Low levels of the attractive Hellmann potential, bounded by tangent power laws

In the continuum in three dimensions, H = −½∇² + V(r) in atomic units, with V(r) = −(1 + 4e^(−r))/r. A level (n,ℓ) has n radial nodes and angular momentum ℓ. Bound (0,0), (0,1), (1,0), (1,1), (0,3), (2,0), (1,2), (2,1) and (1,3), with errors relative to each level's binding energy.

Bounds are rounded outwards (lower ones down, upper ones up). Errors and gaps come from the printed numbers.

Here V′ = 1/r² + 4(1 + r)e^(−r)/r² is positive, and V″ = −2/r³ − 4(2 + 2r + r²)e^(−r)/r³. If V is a convex function of h(r), each tangent c + a h lies below V and bounds every level from below, by min–max. Concavity gives upper bounds. Any contact radius t is valid. The tables round the best t, and give the tangent's a and c, the level in the potential a h, and the bound that results. Errors are measured from the middle of the node count's intervals, in the last table.

For h = −1/r, rV″ + 2V′ = −4e^(−r) is negative, so V is concave in h. Then a = 1 + (4 + 4t)e^(−t) and c = 4e^(−t). The Coulomb levels give E ≤ c − 0.5a²/N², with N = n + ℓ + 1. This is best where t³V′ = t + 4t(1 + t)e^(−t) equals N².
level | N | t | a | c | level of a h | upper | error
(0,0) | 1 | 0.2 | 4.9299 | 3.275 | −12.152 | −8.87 | 1.8%
(0,1) | 2 | 1.02 | 3.9136 | 1.4424 | −1.9145 | −0.472 | 28%
(1,0) | 2 | 1.02 | 3.9136 | 1.4424 | −1.9145 | −0.472 | 43%
(1,1) | 3 | 9 | 1.005 | 0.0005 | −0.0561 | −0.055 | 48%
(0,3) | 4 | 16 | 1.000008 | 0.0000005 | −0.0312505 | −0.031250 | 0.13%
(2,0) | 3 | 9 | 1.005 | 0.0005 | −0.0561 | −0.055 | 61%
(1,2) | 4 | 16 | 1.000 | 5×10⁻⁷ | −0.03125 | −0.0312 | 5.1%
(2,1) | 4 | 16 | 1.000 | 5×10⁻⁷ | −0.03125 | −0.0312 | 36%
(1,3) | 5 | 25 | 1.00000 | 6×10⁻¹¹ | −0.0200000 | −0.019999 | 0.16%

From below, V ≥ −5/r gives E ≥ −12.5/N²: −12.50 for (0,0), −3.13 for (0,1), −3.13 for (1,0), −1.39 for (1,1), −0.782 for (0,3), −1.39 for (2,0), −0.782 for (1,2), −0.782 for (2,1) and −0.500 for (1,3).

A validated node count gives the true levels. They are shown with the gap between the best bounds above, the uncertified mean radius, and the local power 1 + rV″/V′ there:
level | E between | envelope gap | ⟨r⟩ | power
(0,0) | −9.035 and −9.034 | 40% | 0.308 | −1.06
(0,1) | −0.6531 and −0.6530 | 407% | 1.35 | −1.55
(1,0) | −0.8286 and −0.8285 | 321% | 1.51 | −1.63
(1,1) | −0.1050 and −0.1049 | 1270% | 6.34 | −1.27
(0,3) | −0.0312909 and −0.0312908 | 2400% | 17.9 | −1.00
(2,0) | −0.1401 and −0.1400 | 953% | 5.52 | −1.44
(1,2) | −0.03287 and −0.03286 | 2280% | 19.6 | −1.00
(2,1) | −0.04859 and −0.04858 | 1550% | 14.6 | −1.00
(1,3) | −0.0200320 and −0.0200319 | 2400% | 31.4 | −1.00

Of the eight steps between these levels in order of energy, the envelopes prove (0,0) < (1,0). Concavity in −1/r itself (Baumgartner–Grosse–Martin) puts (1,0) below (0,1), (2,0) below (1,1), (1,2) below (0,3) and (2,1) below (1,2), in fact by 0.18, 0.035, 0.0016 and 0.016.